Lowest energy at 6 flux quanta per cell in a hexagonal lattice with plane group p31m

A spinless charge in the infinite plane has H = (−i∇ − A)² + V, with

V = −0.2 C₁
C₁ = sin(3x − 2y) + sin(3x − y) − sin(2x − 3y) − sin(2x + y) − sin(x − 3y) − sin(x + 2y)

The coordinates are the phases bᵢ·r of the cell's reciprocal basis, so ∇² = ∂x² + ∂x∂y + ∂y², with energies in units of ħ²b₁²/2m. Reciprocal vectors G = (h, j) have integer entries, and |G|² = h² + hj + j². Lengths are in units of 1/b₁. The field B = curl A is uniform, and B times the cell's area is 2π × 6. Bound the bottom E₀ of the spectrum.

Bounds are rounded outwards (lower ones down, upper ones up) unless marked ≈, and the factors exp(−X/2) and √(1 − exp(−X)) below are rounded up. Percentages come from the printed numbers.

The cell's area is 4π²/√0.75, so B ≈ 0.82699334, and without V the Landau levels are (2n + 1)B. Term by term V ≥ −(0.2×6) = −1.2, and subdividing the cell proves V ≥ v = −0.879. Hence E₀ ≥ B + v ≥ −0.0521. By the diamagnetic inequality, E₀ is also at least its value with no field, which plane waves put above −0.0172. To mix the two, let K = (−i∇ − A)² ≥ B and write H = 0.8K + (0.2K + V). The bracket is at least the bottom of −0.2∇² + V, which plane waves put above −0.0932. So E₀ ≥ 0.8B − 0.0932 ≥ 0.5683, better than either.

Let P project on the lowest Landau level. It turns a wave exp(iG·r) into exp(−X/2) times a unitary, with X = |G|²/2B. These are the waves of V and V²:

wave | G² | sum of coefficients' sizes ≤ | X | exp(−X/2) ≤
C₁ | 7 | 6 | 4.23 | 0.121
C₂ = cos x + cos y + cos(x − y) | 1 | 3 | 0.6046 | 0.740
C₃ = cos(2x − y) + cos(x − 2y) + cos(x + y) | 3 | 3 | 1.814 | 0.404
C₄ = cos(3x − 2y) + cos(3x − y) + cos(2x − 3y) + cos(2x + y) + cos(x − 3y) + cos(x + 2y) | 7 | 6 | 4.23 | 0.121
C₅ = cos(4x − 2y) + cos(2x − 4y) + cos(2x + 2y) | 12 | 3 | 7.26 | 0.027
C₆ = cos 4x + cos 4y + cos(4x − 4y) | 16 | 3 | 9.67 | 0.008
C₇ = cos(5x − 4y) + cos(5x − y) + cos(4x − 5y) + cos(4x + y) + cos(x − 5y) + cos(x + 4y) | 21 | 6 | 12.7 | 0.002
C₈ = cos 5x + cos 5y + cos(5x − 5y) | 25 | 3 | 15.1 | 0.001
C₉ = cos(6x − 3y) + cos(3x − 6y) + cos(3x + 3y) | 27 | 3 | 16.3 | 0.001
C₁₀ = cos(6x − 4y) + cos(6x − 2y) + cos(4x − 6y) + cos(4x + 2y) + cos(2x − 6y) + cos(2x + 4y) | 28 | 6 | 16.9 | 0.001

So ‖PVP‖ ≤ 1.2×0.121 = 0.1452. Each wave leaks out of the level with amplitude √(1 − exp(−X)), so the squared coupling to higher levels is at most (1.2×0.993)² ≤ 1.420. It's also at most ‖PV²P‖, and
V² = 0.12 + 0.04 C₂ − 0.04 C₃ − 0.04 C₄ − 0.04 C₅ + 0.04 C₆ + 0.04 C₇ + 0.04 C₈ − 0.04 C₉ − 0.02 C₁₀
makes that at most 0.12 + 0.12×0.74 + 0.12×0.404 + 0.24×0.121 + 0.12×0.027 + 0.12×0.008 + 0.24×0.002 + 0.12×0.001 + 0.12×0.001 + 0.12×0.001 ≤ 0.292. The two blocks of H are at least B − 0.1452 ≥ 0.68179 and 3B + v ≥ 1.60198. The 2×2 matrix with that diagonal and squared coupling 0.292 gives E₀ ≥ 0.4321, which is no improvement. From above, the level's Gaussian state damps each wave by exp(−X). Centred at (0, 3/2)π, where C₁ ≈ 4.00, it gives E₀ ≤ 0.8154.

The unitaries for (1, 0) and (0, 1) commute up to exp(±2πi × 1/6), so they reduce to 6×6 clock and shift matrices, times phases exp(iθ₁) and exp(iθ₂). Now let P keep N levels. At each θ, Ritz's method gives an upper bound. Any E < (2N + 1)B + v is a lower one if no eigenvalue falls below it on subtracting [PV²P − (PVP)²]/[(2N + 1)B + v − E] (Schur). The best state's energy is stationary in θ, so a grid of half-spacing δ misses it by at most ½Σ|V(G)|(|h| + |j|)²δ² ≈ 10.0δ², an allowance that the lower bounds include.

N | (2N + 1)B + v | E₀ ≥ | E₀ ≤ | width/(B − E₀) | allowance for θ | time
1 | 1.60 | 0.6268 | 0.7547 | 146% | 0.00094 | 1.3 s
2 | 3.26 | 0.7154 | 0.7486 | 38% | 0.00094 | 1.8 s
4 | 6.56 | 0.7347 | 0.7460 | 13% | 0.00010 | 5.7 s
8 | 13.18 | 0.73911 | 0.74007 | 1.1% | 1.2×10⁻⁵ | 23 s
14 | 23.10 | 0.739235 | 0.739251 | 0.018% | 1.2×10⁻⁵ | 43 s

So 0.739235 ≤ E₀ ≤ 0.739251, and the lattice lowers the energy by between 0.087742 and 0.087759. The lowest level's upper bound alone finds 82% of the proved 0.087742. At other fields:

flux quanta | B | E₀ | B − E₀
0 | 0 | [−0.0172, −0.0171] | [0.0171, 0.0172]
3 | 0.413497 | [0.3808, 0.3847] | [0.0287, 0.0327]
6 | 0.82699334 | [0.739235, 0.739251] | [0.087742, 0.087759]
12 | 1.65399 | [1.4731, 1.4734] | [0.1805, 0.1809]